Local-energy lower bounds in the ¹Pᵉ sector of (τ⁻, τ⁻, ⁷Li)

Particles 1 and 2 are taus of mass 1, and 3 is a ⁷Li nucleus of mass 3.677, idealized as nonrelativistic point charges in continuous space. With ħ, e and the tau's mass set to 1,
H = p₁²/2 + p₂²/2 + p₃²/7.354 − 3/r₁ − 3/r₂ + 1/r₁₂,
where r₁ and r₂ are measured from particle 3 and p₃ = −p₁ − p₂.
The ¹Pᵉ sector has L = 1, even parity and symmetry in the positions of 1 and 2. It has no s orbitals, so its continuum starts at E∞ = −0.88446119…, the 2p energy of (τ⁻, ⁷Li), whose reduced mass is about 0.7862. Bound the bottom E₁ of its spectrum from below without knowing any higher level, with gaps relative to the binding energy B = E∞ − E₁.

Bounds and the final range are rounded outwards (lower ends down, upper ends up). Gaps come from the printed numbers.

Barta's inequality. Every function of the sector with L_z = 1 is A times a function of r₁, r₂, r₁₂, with wⱼ = xⱼ + iyⱼ and A = w₁z₂ − z₁w₂. Exchange symmetry forces a node on r₁ = r₂. Take φ = N exp(−S) with N = A(r₂² − r₁²), which needn't be normalizable. Writing ψ = φf gives ⟨H⟩ = ∫ |φ|² Σᵢ|∇ᵢf|²/(2mᵢ) + ⟨Hφ/φ⟩, so E₁ is at least the infimum of the local energy Hφ/φ = V + Σᵢ(ΔᵢS − |∇ᵢS|² + 2∇ᵢS·∇ᵢN/N)/(2mᵢ), as the kinetic energy annihilates N. The poles of the potential V cancel if S's slope in each distance is exactly that pair's reduced mass times its attraction, divided by 1 plus the order of N's zero where that pair meets, here (3677/4677) × 3/2 and −0.5 × 1/3. That gives S₀ ≈ 1.17928r₁ + 1.17928r₂ − (1/6)r₁₂ and, with θᵢ the angle at particle i,
Hφ/φ ≈ −1.797 + 0.197 cos θ₁ + 0.197 cos θ₂ − 0.378 cos θ₃ + (3 + 0.641437 cos θ₃)/(r₁ + r₂),
whose last term is positive and vanishes far out. The rest is least on a straight line, since a stationary triangle would need all three cosines' coefficients to share a strict sign. With particle 1, 2 or 3 in the middle it is −2.175, −2.175 or −1.025, so E₁ ≥ −2.18. Dropping the repulsion and p₃² gives −1.625, which is better. From above, 142 Hylleraas terms give E₁ ≤ −1.1027697, which sets the scale B ≈ 0.2183.

Cubic corrections. Take S = S₀ + P/(ℓ² + r₁² + r₂²) with ℓ = 10, where the cubic P leaves those slopes unchanged wherever two particles meet. Hφ/φ is concave in P, so the best P solves a convex problem. Its terms were dropped one at a time, always the one least missed on a sample of triangles. The table admits them in the reverse order, and gives the best bound so far:
term added | E₁ ≥ | gap/B
(r₁³ + r₂³) | −1.66 | 2.6
(r₁ + r₂)(r₁r₂ − r₁₂²) | −1.442 | 1.6
r₁₂² | −1.324 | 1.0
r₁₂³ | −1.243 | 0.64
[r₁r₂(r₁ + r₂ − r₁₂) + r₁₂(r₁² + r₂²)/2] | −1.226 | 0.56
(r₁² + r₂²) | −1.216 | 0.52
With all the terms, ℓ = 3 gives −1.293, ℓ = 6 gives −1.247 and ℓ = 30 gives −1.306.

Certificates. Clearing denominators turns Hφ/φ − E into a polynomial of degree 12, and its Bernstein coefficients are checked to be nonnegative on boxes of size and shape that cover all triangles, however large. With P's coefficients rounded, which can cost a little,
P = −0.9(r₁³ + r₂³) proves E₁ ≥ −1.66;
P = −0.4(r₁³ + r₂³) − 0.15(r₁ + r₂)(r₁r₂ − r₁₂²) proves E₁ ≥ −1.447;
P = 1.66r₁₂² − 0.762(r₁³ + r₂³) − 0.143r₁₂³ − 0.249(r₁ + r₂)(r₁r₂ − r₁₂²) proves E₁ ≥ −1.243. On a few triangles, the local energy of S₀ compares as follows with that for the last P, whose three parts use the unrounded slopes:
r₁, r₂, r₁₂ | Hφ/φ for S₀ | S's three slopes | V | terms linear in S | quadratic term | Hφ/φ
3, 6, 3 | −1.77 | 0.985, 0.661, −0.0319 | −1.17 | 1.15 | −1.08 | −1.10
3, 6, 6 | −1.32 | 1.01, 0.662, 0.0497 | −1.33 | 1.20 | −1.02 | −1.15
3, 15, 18 | −0.89 | 1.21, 0.248, 0.0792 | −1.14 | 1.04 | −1.01 | −1.11
6, 30, 30 | −1.54 | 1.20, 0.245, 0.0759 | −0.57 | 0.54 | −0.99 | −1.02
9, 12, 15 | −1.38 | 0.740, 0.422, 0.172 | −0.51667 | 0.23382 | −0.62559 | −0.90844
12, 15, 3 | −2.04 | 0.720, 0.505, −0.0677 | −0.12 | 0.10 | −0.61 | −0.63

What holds the cubic bound down at ℓ = 10. The dual optimum (uncertified) is a distribution over the triangles where Hφ/φ is least, here with r₁ ≤ r₂. Each row merges nearby triangles and shows the heaviest:
weight | r₁, r₂, r₁₂
45% | 4.65, 4.68, 8.48
35% | 1.03, 4.38, 3.35 (flat)
11% | infinitely large, as ≈ 0 : 1.00 : 1.00 (flat)
9% | 94, 369, 406
< 1% | all others

Higher degrees. Take S = S₀ + P/(ℓ² + r₁² + r₂²)ⁿ, with P of degree 2n + 1 and ℓ from a coarse scan:
n | coefficients | ℓ | E₁ ≥ | gap/B | seconds
1 | 6 | 10 | −1.216 | 0.52 | 0.6
2 | 23 | 10 | −1.11102 | 0.038 | 4
3 | 55 | 10 | −1.10339 | 0.0028 | 20
4 | 106 | 8 | −1.1028675 | 4.5e-4 | 80
So −1.1028675 ≤ E₁ ≤ −1.1027697. The binding energy lies between 0.2183085 and 0.2184064.